Bose–Hubbard model on the ladder with unequal legs at filling 1/3

Each site of the infinite ladder with unequal legs (one leg of A sites and one of B sites) holds any number of bosons, n = b†b. An A site (1/2 of all) has 2 AA bonds and 1 rung bond, and a B site has 2 BB bonds and 1 rung bond.
H = −Σ_AA K_ij − Σ_BB K_ij − 3 Σ_rung K_ij + Σ u_i, with K_ij = b_i†b_j + h.c. and u = (3/2)n(n − 1), to which B sites add n.
Bound e, the lowest energy per site at mean density ⟨n⟩ = 1/3.

Bounds and percentage ranges are rounded outwards (lower ends down, upper ends up). Gaps and other percentages come from the printed numbers.

Anderson's bound writes H as a sum of overlapping cluster Hamiltonians h, each at least its lowest level. A chemical potential handles the density: replacing u by v = u + 4.5n shifts e by 1.5. Each h conserves N = Σ n, so small N can be diagonalized (levels at or near the minimum are rounded down, to certified floors). For the tail of large N, h is bounded by a sum of one-site floors, since ±K_ij ≤ n_i + n_j.
An AA bond has h = −K₁₂ + 0.2(v₁ + v₂). On |1, 1⟩, |2, 0⟩ (symmetrized) it is [1.8, −2; −2, 2.4]. For N = 0…2 the lowest levels are 0, −0.1001, 0.078. For whole n the floor is 0.3n² − 0.4n ≥ 0.6n − 0.8 on each end, so h ≥ 0.6N − 1.6, which is at least 0.2 from N = 3 on.
A BB bond has h = −K₁₂ + 0.2(v₁ + v₂). On |1, 1⟩, |2, 0⟩ (symmetrized) it is [2.2, −2; −2, 2.8]. For N = 0…2 the lowest levels are 0, 0.1, 0.478. For whole n the floor is 0.3n² − 0.2n ≥ 0 on each end, so h ≥ 0 for all N.
A rung bond, from A to B, has h = −3K₁₂ + 0.6v₁ + 0.6v₂. On |0, 2⟩, |1, 1⟩, |2, 0⟩ it is [8.4, −3√2, 0; −3√2, 6, −3√2; 0, −3√2, 7.2]. For N = 0…2 the lowest levels are 0, −0.015, 0.811. For whole n the floor is 0.9n² − 1.2n ≥ 0.3n − 0.6 on A and 0.9n² − 0.6n ≥ 0.3n on B, so h ≥ 0.3N − 0.6, which is at least 0 from N = 2 on.
So e ≥ −1.5 + 1/2 × (−0.1001) + 1/2 × 0 + 1/2 × (−0.015) ≥ −1.558.

For the star of bonds around an A site, let h be 0.57u + 2.52n at the centre, plus the mean of 0.34u + 0.73n − K over its 2 AA neighbours, plus 0.39u + 1.83n − 2.1K for its rung neighbour. For N = 0…5 the lowest levels are 0, −0.196, −0.1983, −0.031, 0.317, 0.849. For whole n the floor is 0.855n² − 1.435n ≥ 0.4n − 0.98 on the centre, 0.255n² − 0.39n ≥ 0.4n − 0.56 on each of 2 tips and 0.585n² − 0.465n ≥ 0.4n − 0.28 on one tip, so h ≥ 0.4N − 2.38, which is at least 0.02 from N = 6 on.
For the star of bonds around a B site, let h be 0.38u + 1.51n at the centre, plus the mean of 0.23u + 0.6n − K over its 2 BB neighbours, plus 0.09u + 0.69n − 0.9K for its rung neighbour. For N = 0…5 the lowest levels are 0, −0.1015, −0.099, 0.001, 0.197, 0.491. For whole n the floor is 0.57n² − 0.58n ≥ 0.26n − 0.27 on the centre, 0.1725n² − 0.2575n ≥ 0.26n − 0.345 on each of 2 tips and 0.135n² − 0.345n ≥ 0.26n − 0.67 on one tip, so h ≥ 0.26N − 1.63, which is at least −0.07 from N = 6 on.
The stars add up to H with u replaced by u + 3.94n, so e ≥ −197/150 + 1/2 × (−0.1983) + 1/2 × (−0.1015) ≥ −1.464.

Trial states bound e from above. The best Gutzwiller product of one-site states that was found has probabilities P(0), P(1), … ≈ 0.663, 0.298, 0.037, 0.002, <0.001, … with |⟨b⟩| = 0.61 on A, and 0.738, 0.238, 0.023, 0.001, <0.001, … with |⟨b⟩| = 0.53 on B. From its unrounded amplitudes, on-site energy 0.25 and hopping −1.63 give e ≤ −1.380. Products of clusters of 2 sites, holding all the rung bonds, give −1.392. Matrix-product states of bond dimension 2, 4, 8 and 12 give −1.409, −1.413, −1.413 and −1.414.

In the table, a cluster's bonds first have equal weights within a class, each with its share of its ends. Then each u, n and bond gets its own weight. The chemical potential is optimized for every entry. Sectors up to the listed N are certified one by one, on symmetric states, which hold the lowest level by Perron–Frobenius. A double star is a bond and every bond that touches it. 'With all neighbours' adds every adjacent site, and all bonds among them. A ball of radius 2 has the sites within two steps of one, and their bonds. Gaps from the reweighted bounds to −1.414 are relative to T = 1.63, the size of the hopping energy in the matrix-product state.
clusters | sites | N ≤ | states in the largest sector | e ≥ (equal) | e ≥ (reweighted) | gap | seconds
bonds | 2, 2, 2 | 24 | 25 | −1.556 | −1.514 | 6.1% | 0.2
stars | 4, 4 | 6 | 50 | −1.478 | −1.463 | 3.0% | 0.2
4-rings | 4 | 6 | 44 | −1.461 | −1.461 | 2.9% | 0.06
double stars | 6, 6, 6 | 11 | 2184 | −1.453 | −1.446 | 2.0% | 2
two 4-rings on one bond | 6 | 9 | 1036 | −1.450 | −1.448 | 2.1% | 0.2
bonds with all neighbours | 6, 6, 6 | 11 | 2240 | −1.449 | −1.445 | 1.9% | 3
balls of radius 2 | 8, 8 | 14 | 58410 | −1.437 | −1.432 | 1.1% | 33
4-rings with all neighbours | 8 | 11 | 15912 | −1.434 | −1.431 | 1.0% | 2

Once averaged over the lattice's symmetries, a state has the same ⟨n⟩, ⟨u⟩ and ⟨K⟩ throughout each class, and reweighting exploits that. The optimum of the equally weighted 4-rings with all neighbours has these uncertified averages:
part | averages | its best share of the class's u or K
α: 2 A sites of degree 3 | ⟨n⟩ = 0.38, ⟨u⟩ = 0.08 | 0.80
β: 2 B sites of degree 3 | ⟨n⟩ = 0.28, ⟨u⟩ = 0.32 | 0.80
γ: 2 A sites of degree 2 | ⟨n⟩ = 0.39, ⟨u⟩ = 0.07 | 0.20
δ: 2 B sites of degree 2 | ⟨n⟩ = 0.30, ⟨u⟩ = 0.34 | 0.20
1 AA bond α–α | ⟨K⟩ = 0.73 | 0.47
2 rung bonds α–β | ⟨K⟩ = 0.64 | 0.83
2 AA bonds α–γ | ⟨K⟩ = 0.75 | 0.53
1 BB bond β–β | ⟨K⟩ = 0.54 | 0.46
2 BB bonds β–δ | ⟨K⟩ = 0.56 | 0.54
2 rung bonds γ–δ | ⟨K⟩ = 0.68 | 0.17
After reweighting, ⟨u⟩ = 0.08 on A sites, ⟨u⟩ = 0.33 on B sites, ⟨K⟩ = 0.74 on AA bonds, ⟨K⟩ = 0.66 on rung bonds and ⟨K⟩ = 0.56 on BB bonds. Leaving the weights of n, of u or of the bonds unoptimized gives −1.432, −1.433 or −1.433. With all weights free, also making equivalent sites agree on every P(n) up to n = 4 adds nothing visible. At the reweighted optimum (−1.431) the 8-site cluster has N = 2 and 3 with weights 0.33 and 0.67. Thus −1.431 ≤ e ≤ −1.414, and the Gutzwiller bound is too high by 2.0% to 3.2% of T.

With the hopping scaled by s, using reweighted bonds with all neighbours:
s | e ≥ | Gutzwiller e ≤ | its largest |⟨b⟩|
1/4 | −0.251 | −0.207 | 0.63
1/2 | −0.633 | −0.578 | 0.62
3/4 | −1.036 | −0.975 | 0.62
5/4 | −1.856 | −1.789 | 0.60
3/2 | −2.269 (limited by the tail) | −2.200 | 0.60
2 | −3.098 | −3.026 | 0.60
As e is concave in s, the true hopping energy at s = 1 is at least (−3.098 + 1.414)/1 = −1.684 and at most (−1.414 + 0.633)/0.5 = −1.562.